Po⁴²⁺ with a weaker or stronger exclusion principle

Po⁴²⁺ (molybdenum-like polonium) has 42 electrons and a fixed nucleus, with H = Σᵢ(−½∇ᵢ² − 84/rᵢ) + W (continuum, nonrelativistic, atomic units), where W sums 1/rᵢⱼ over 861 pairs. Suppose that the electrons were fermions with g spin states: g = 2 is the real case, and g = 42 has the same lowest energy as bosons. Bound the lowest energy E(g) for g = 1, 2, 5, 6, 8 and 42.

Bounds on energies and on their ratios are rounded outwards (lower ones down, upper ones up). Gaps and percentages come from the printed numbers.

Without W, shell n holds gn² particles at −3528/n²:

g | shell populations | Σ 1/(2n²) | E(g) ≥
1 | 1, 4, 9, 16, 12 | 56/25 | −15806
2 | 2, 8, 18, 14 | 55/16 | −24255
5 | 5, 20, 17 | 107/18 | −41944
6 | 6, 24, 12 | 20/3 | −47040
8 | 8, 32, 2 | 73/9 | −57232
42 | 42 | 21 | −148176

Smearing the 42 electrons to Gaussians of width s lowers their repulsion, and their difference from a screening charge (charges q shaped like exp(−r²/a²)) has a positive Coulomb energy. Dropping that square gives Onsager's inequality W ≥ Σᵢu(rᵢ) − D, with u(r) = maxₛ[Σq erf(r/√(a² + s²))/r − 1/(√(2π)s)] and D = ΣΣqq′/√(π(a² + a′²)). That leaves independent electrons, whose lowest levels we add up. This holds for every g, with g(2l + 1) places in each level of −½∇² − 84/r + u.

For g = 1, (q, a) = (1.8, 0.028), (5.9, 0.079), (16.2, 0.2), (18.2, 0.47) gives D ≤ 2818.13 and, per electron, the lower bounds 1s −3280.09, 2s −675.64, 2p³ −666.76, 3s −235.27, 3p³ −230.02, 3d⁵ −219.67, 4s −105.81, 4p³ −102.90, 4d⁵ −97.24, 4f⁷ −89.30, 5s −57.78, 5p³ −56.21, 5d⁵ −53.23, 5f³ −49.17, so E(1) ≥ −10145.57 − 2818.13 ≥ −12964. Hartree–Fock for 1s 2s 2p³ 3s 3p³ 3d⁵ 4s 4p³ 4d⁵ 4f⁷ 5s 5p³ 5d⁵ 5f³ gives E(1) ≤ −12831.

For g = 2, (q, a) = (1.6, 0.017), (5.5, 0.048), (16.2, 0.12), (18.7, 0.31) gives D ≤ 4355.25 (the unrounded sum of self-energies near 60.1, 251, 872, 450 and cross terms near 195, 241, 109, 778, 370, 1028) and, per electron, the lower bounds 1s² −3153.49, 2s² −599.66, 2p⁶ −582.50, 3s² −199.14, 3p⁶ −190.83, 3d¹⁰ −175.02, 4s² −90.98, 4p⁶ −87.19, 4d⁶ −80.25, so E(2) ≥ −15481.36 − 4355.25 ≥ −19837. Hartree–Fock for [Kr] 4d⁶ gives E(2) ≤ −19557.

For g = 5, (q, a) = (2.2, 0.011), (3.8, 0.026), (16.1, 0.059), (19.9, 0.18) gives D ≤ 7749.96 and, per electron, the lower bounds 1s⁵ −2899.05, 2s⁵ −490.73, 2p¹⁵ −455.98, 3s⁵ −162.58, 3p¹² −150.82, so E(5) ≥ −26411.34 − 7749.96 ≥ −34162. Hartree–Fock for 1s⁵ 2s⁵ 2p¹⁵ 3s⁵ 3p¹² gives E(5) ≤ −33531.

For g = 6, (q, a) = (2.5, 0.011), (3.8, 0.023), (20.4, 0.061), (15.1, 0.18) gives D ≤ 8816.71 and, per electron, the lower bounds 1s⁶ −2834.12, 2s⁶ −465.23, 2p¹⁸ −426.47, 3s⁶ −157.16, 3p⁶ −144.83, so E(6) ≥ −29284.50 − 8816.71 ≥ −38102. Hartree–Fock for 1s⁶ 2s⁶ 2p¹⁸ 3s⁶ 3p⁶ gives E(6) ≤ −37360.

For g = 8, (q, a) = (3.8, 0.011), (4.6, 0.025), (26, 0.064), (7.5, 0.14) gives D ≤ 11570.66 and, per electron, the lower bounds 1s⁸ −2695.93, 2s⁸ −410.19, 2p²⁴ −363.95, 3s² −143.76, so E(8) ≥ −33871.28 − 11570.66 ≥ −45442. Hartree–Fock for 1s⁸ 2s⁸ 2p²⁴ 3s² gives E(8) ≤ −44458.

For g = 42, (q, a) = (5.5, 0.0075), (22.6, 0.016), (13.8, 0.031) gives D ≤ 37505.50 (the unrounded sum of self-energies near 1609, 12735, 2451 and cross terms near 7937, 2685, 10088) and, per electron, the lower bounds 1s⁴² −1736.61, so E(42) ≥ −72937.62 − 37505.50 ≥ −110444. Hartree–Fock for 1s⁴² gives E(42) ≤ −106915. By hand, 42 copies of exp(−ζr) with ζ = 84 − 5 × 41/16 = 71.1875 give −42ζ²/2 ≤ −106420.

Each gap, split by evaluating the steps in the determinant, against its exchange and self-interaction energy X (uncertified):

g | gap | gap/upper bound's size | smearing loss | dropped square | the rest | X | gap/X
1 | 133 | 1.0% | 49 | 83 | 1 | 237 | 0.56
2 | 280 | 1.4% | 124 | 154 | 2 | 298 | 0.94
5 | 631 | 1.9% | 283 | 343 | 5 | 401 | 1.6
6 | 742 | 2.0% | 333 | 403 | 6 | 432 | 1.7
8 | 984 | 2.2% | 436 | 541 | 7 | 498 | 2.0
42 | 3529 | 3.3% | 1417 | 2085 | 27 | 910 | 3.9

Thomas–Fermi theory would make E proportional to g^(2/3), which ratios of the bounds can test.

g | (g/2)^(2/3) | E(g)/E(2), certified | that scaling is
1 | 0.630 | 0.646 to 0.663 | too small
5 | 1.842 | 1.690 to 1.747 | too large
6 | 2.080 | 1.883 to 1.949 | too large
8 | 2.520 | 2.241 to 2.324 | too large
42 | 7.612 | 5.389 to 5.648 | too large

So the exclusion principle costs Po⁴²⁺ between 87078 and 90887 hartree.